Sums of squares for the frustrated Ising chain in a tilted field

Each site n ∈ ℤ has a spin ½, with Pauli matrices Xₙ, Yₙ, Zₙ, and

H = Σₙ [XₙXₙ₊₁ + 0.5 XₙXₙ₊₂ − 0.25 Zₙ − 0.5 Xₙ].

Bound the ground-state energy per site, e, by writing H as a constant plus squares.

Bounds are rounded outwards (lower ones down, upper ones up), but values after ≈ are rounded to the nearest. Gaps come from the printed numbers, unless stated otherwise.

Term by term, e ≥ −2.25. Anticommuting terms do better: (X₁X₂ − 0.25Z₁)² = 1.0625, which leaves −0.5X₁ and 0.5X₁X₃, so e ≥ −√1.0625 − 0.5 − 0.5 ≥ −2.031.

A square A†A has a nonnegative mean, and a Pauli string's lies in [−1, 1]. Write ≃ for equality once summed over translates.
A = 3 − X₃ − Z₃ + 3X₂X₃ + 3X₁X₃ has A†A = 29 − 6X₁ − 6X₂ − 6X₃ − 6Z₃ + 18X₁X₂ + 18X₂X₃ + 18X₁X₃ ≃ 29 − 18X₁ − 6Z₁ + 36X₁X₂ + 18X₁X₃.
The summand of H is then ≃ (1/36) A†A − 29/36 − (1/12) Z₁, so e ≥ −29/36 − 1/12 = −8/9 ≈ −0.8889.

A better choice:
B = 7 + 5X₁X₂ + 7X₂X₃ − 2X₃X₄ + 10X₁X₃ + 4iY₁X₃ + X₂X₄ has B†B = 244 − 80Z₁ + 210X₁X₂ + 194X₂X₃ − 14X₃X₄ + 210X₁X₃ − 14X₂X₄ − 30X₁X₄ − 40Z₁X₂X₃ ≃ 244 − 80Z₁ + 390X₁X₂ + 196X₁X₃ − 30X₁X₄ − 40Z₁X₂X₃.
C = 8 − 7X₂ + 5X₁X₂ + 10X₂X₃ + 5iX₂Y₃ − iY₁X₃ + 4X₂X₄ + 2Z₂X₃X₄ has C†C = 284 − 70X₁ − 112X₂ − 140X₃ − 100Z₃ − 56X₄ + 80X₁X₂ + 160X₂X₃ + 80X₃X₄ + 100X₁X₃ + 64X₂X₄ + 40X₁X₄ + 10Z₁X₂X₃ + 32Z₂X₃X₄ ≃ 284 − 378X₁ − 100Z₁ + 320X₁X₂ + 164X₁X₃ + 40X₁X₄ + 42Z₁X₂X₃.
The summand of H is then ≃ 0.00147 B†B + 0.00132 C†C − 0.73356 − 0.00104 X₁ − 0.0004 Z₁ + 0.0043 X₁X₂ − 0.0046 X₁X₃ − 0.0087 X₁X₄ + 0.00336 Z₁X₂X₃, so e ≥ −0.75596, after subtracting the sizes of the leftover strings.

Matrix-product states of bond dimension χ give e ≤ −0.7094 (χ = 2) and −0.7095 (χ = 4 to 32). From its unrounded means, the best has ⟨B†B⟩ = 9.1 and ⟨C†C⟩ = 14.6. With their weights these contribute 0.0134 + 0.0193 = 0.0327 to its excess of about 0.0465 over −0.75596, and the leftover strings the rest. The best product state found has −0.70675, which puts the correlation energy at about 0.00275. Gaps to −0.7095 below are fractions of that.

A semidefinite program finds the best squares built from all strings, of limited length, in a window of sites, with leftover terms of H bounded by their size:

most factors | most sites spanned | window | strings | e ≥ | gap | time
1 | 1 | 4 | 13 | −0.815 | 38× | 0.02 s
1 | 1 | 12 | 37 | −0.810 | 37× | 0.04 s
2 | 2 | 4 | 40 | −0.805 | 35× | 0.04 s
2 | 2 | 10 | 112 | −0.801 | 33× | 0.5 s
2 | 3 | 6 | 100 | −0.7133 | 138% | 0.4 s
3 | 3 | 4 | 112 | −0.7182 | 316% | 0.2 s
3 | 3 | 6 | 208 | −0.7133 | 138% | 2 s
2 | 3 | 10 | 184 | −0.7114 | 69% | 3 s

So −0.7114 ≤ e ≤ −0.7095. The lower bound comes from the row (2, 3, 10), by a separate certificate that is not printed. The row (2, 3, 6) falls from −0.7133 to −0.799 when the squares may not use XₙXₙ₊₁ anywhere, −0.799 without XₙXₙ₊₂, −0.757 without the identity and −0.7134 without Xₙ. Dropping Zₙ, Yₙ, XₙYₙ₊₂ or YₙXₙ₊₂ alone widens its unrounded gap by under 3%. Other strings, which it uses no more than these, were not tested.

uncertified mean | best row's optimum | trial state
XₙXₙ₊₁ | −0.330 | −0.330
XₙXₙ₊₂ | −0.321 | −0.325
Zₙ | 0.352 | 0.327
Xₙ | 0.265 | 0.272
XₙXₙ₊₃ | 0.849 | 0.867
ZₙXₙ₊₁Xₙ₊₂ | −0.252 | −0.237